Ising model on the rectangular lattice, with J₁, J₂, J₃, Y and h

The infinite rectangular lattice consists of the integer points (x, y), with metric R² = x² + 2y². Each site has a spin σ = ±1, and H = Σ J σᵢσⱼ + Σ Y σᵢσⱼσₖσₗ − Σ h σᵢ, counting each pair once, with couplings labelled by symmetry class. Y acts on every image of the rectangle (0,0), (1,0), (0,1), (1,1) (1 per site).

class | R² | example | pairs per site
1 | 1 | (0,0) to (1,0) | 1
2 | 2 | (0,0) to (0,1) | 1
3 | 3 | (0,0) to (1,1) | 2

Bound the ground-state energy per site, E₀, for (J₁, J₂, J₃, Y, h) = (3, 1, 1, 1, 5), (5, −1, −1, −1, 5) and (−3, 2, −1, −1, 2).

With spatial averages M = ⟨σ⟩, C = ⟨σᵢσⱼ⟩ and U = ⟨σᵢσⱼσₖσₗ⟩, the energy per site is E = J₁C₁ + J₂C₂ + 2J₃C₃ + YU − hM. An inequality that holds in every state of a small cluster can be averaged over all the cluster's symmetry images. That makes it a linear constraint on these moments in any configuration, periodic or not. Below, a, b, c, … are the values on a cluster's sites, in order, and brackets give the classes of their pairs. Each step adds a constraint that the last optimum violates, and minimizes E again. The steps were picked from a wider search, with the final certificate known.

For (3, 1, 1, 1, 5), E = −5M + 3C₁ + C₂ + 2C₃ + U. Term by term, E ≥ −12 at the moments (M, C₁, C₂, C₃, U) = (1, −1, −1, −1, −1).
On the pair a (0,0), b (1,0) [in class 1], L₁ = ⟨(1−a)(1−b)⟩ = 1 − 2M + C₁ ≥ 0. It was −2 at the last optimum; now linear programming gives E ≥ −7 at (0, −1, −1, −1, −1).
On the right triangle a (0,0), b (1,0), c (0,1) [ab in class 1; ac in 2; bc in 3], ⟨(a+b+c)²⟩ = 3 + 2C₁ + 2C₂ + 2C₃ ≥ 1, as the sum is odd, so L₂ = 1 + C₁ + C₂ + C₃ ≥ 0. It was −2; now E ≥ −6 at (1, 1, −1, −1, −1).
On (0,0), (1,1) [in class 3], L₃ = ⟨(1−a)(1−b)⟩ = 1 − 2M + C₃ ≥ 0. It was −2; now E ≥ −5 at (0, −1, 1, −1, −1).
On the rectangle a (0,0), b (1,0), c (0,1), d (1,1) [ab, cd in 1; ac, bd in 2; ad, bc in 3; abcd in U], ⟨(1−a)(1−b)(1−c)(1−d) + (1+a)(1+b)(1+c)(1+d)⟩ = 2 + 4C₁ + 4C₂ + 4C₃ + 2U, so L₄ = 1 + 2C₁ + 2C₂ + 2C₃ + U ≥ 0. It was −2; now E ≥ −15/4 at (1/4, −1/2, 1, −1/2, −1).
On the sites of L₄, ⟨(1−a)(1−b)(1+c)(1+d) + (1+a)(1+b)(1−c)(1−d)⟩ = 2 + 4C₁ − 4C₂ − 4C₃ + 2U, so L₅ = 1 + 2C₁ − 2C₂ − 2C₃ + U ≥ 0. It was −2; now E ≥ −7/2 at (1/2, 0, 0, 0, −1).
The certificate is E + 7/2 = (3/2)L₁ + L₃ + (5/8)L₄ + (1/8)L₅ + (1/4)(1 + U), in which no term is negative. From above, a search of periodic cells suggests σ = −1 only where 2x + y ≡ 0 mod 4 (4-site cell). Per cell 2 of 4, 2 of 4 and 4 of 8 pairs are antiparallel, which matches the optimum, so E₀ = −7/2.
Relative to the ordering energy (a uniformly random configuration’s energy minus this one’s), 7/2, the gap went 243%, 100%, 71%, 43%, 7.1%, 0, and dropping one constraint reopens it to 71% (L₁), 43% (L₃), 36% (L₄) or 7.1% (L₅). The simpler choice of σ = −1 only where x ≡ 0 mod 2 (2-site cell) has moments (0, −1, 1, −1, 1), so the certificate's nonzero term is 1 + U = 2, and it lies (1/4)·2 = 1/2 above the lower bound.

For (5, −1, −1, −1, 5), E = −5M + 5C₁ − C₂ − 2C₃ − U. With L₁ to L₅, E ≥ −7 at (0, −1, −1, 1, 1).
The certificate is E + 7 = (5/2)L₁ + (1/2)L₅ + (3/2)(1 + C₁) + (1 − C₃) + (3/2)(1 − U). Take σ = −1 only where x + y ≡ 0 mod 2 (2-site cell). Per cell 2 of 2, 2 of 2 and 0 of 4 pairs are antiparallel, which matches the optimum, so E₀ = −7.
Relative to the ordering energy, 7, dropping one constraint reopens the gap to 71% (L₁) or 29% (L₅). For general couplings the multipliers are h/2 on L₁, −J₂/2 on L₅, (2J₁ + 2J₂ − h)/2 on (1 + C₁), J₂ − 2J₃ on (1 − C₃) and (−J₂ − 2Y)/2 on (1 − U). Varying h alone, the proof holds for 0 ≤ h ≤ 8. Above 8 the structure is beaten by σ = +1 everywhere, with moments (1, 1, 1, 1, 1).

For (−3, 2, −1, −1, 2), E = −2M − 3C₁ + 2C₂ − 2C₃ − U. With L₁ to L₅, E ≥ −10 at (1, 1, −1, 1, 1).
On (0,0), (0,1) [in class 2], L₆ = ⟨(1−a)(1−b)⟩ = 1 − 2M + C₂ ≥ 0. It was −2; now E ≥ −8 at (0, 1, −1, 1, 1).
On the sites of L₂, (a−b+c)² ≥ 1 gives L₇ = 1 − C₁ + C₂ − C₃ ≥ 0. It was −2; now E ≥ −6 at (1, 1, 1, 1, 1).
The certificate is E + 6 = L₆ + L₇ + 2(1 − C₁) + (1 − C₃) + (1 − U). Take σ = +1 everywhere. Per cell 0 of 1, 0 of 1 and 0 of 2 pairs are antiparallel, which matches the optimum, so E₀ = −6.
Relative to the ordering energy, 6, the gap went 67%, 33%, 0, and dropping one constraint reopens it to 33% (L₇). Dropping just L₆ costs nothing. For general couplings the multipliers are h/2 on L₆, (2J₂ − h)/2 on L₇, (h − 2J₁ − 2J₂)/2 on (1 − C₁), (h − 2J₂ − 4J₃)/2 on (1 − C₃) and −Y on (1 − U). Varying J₂ alone, the proof holds for 1 ≤ J₂ ≤ 3. Above 3 the structure is beaten by σ = −1 only where y ≡ 0 mod 2 (2-site cell), with moments (0, 1, −1, −1, 1).

The searches whose results were kept took 0.6 s.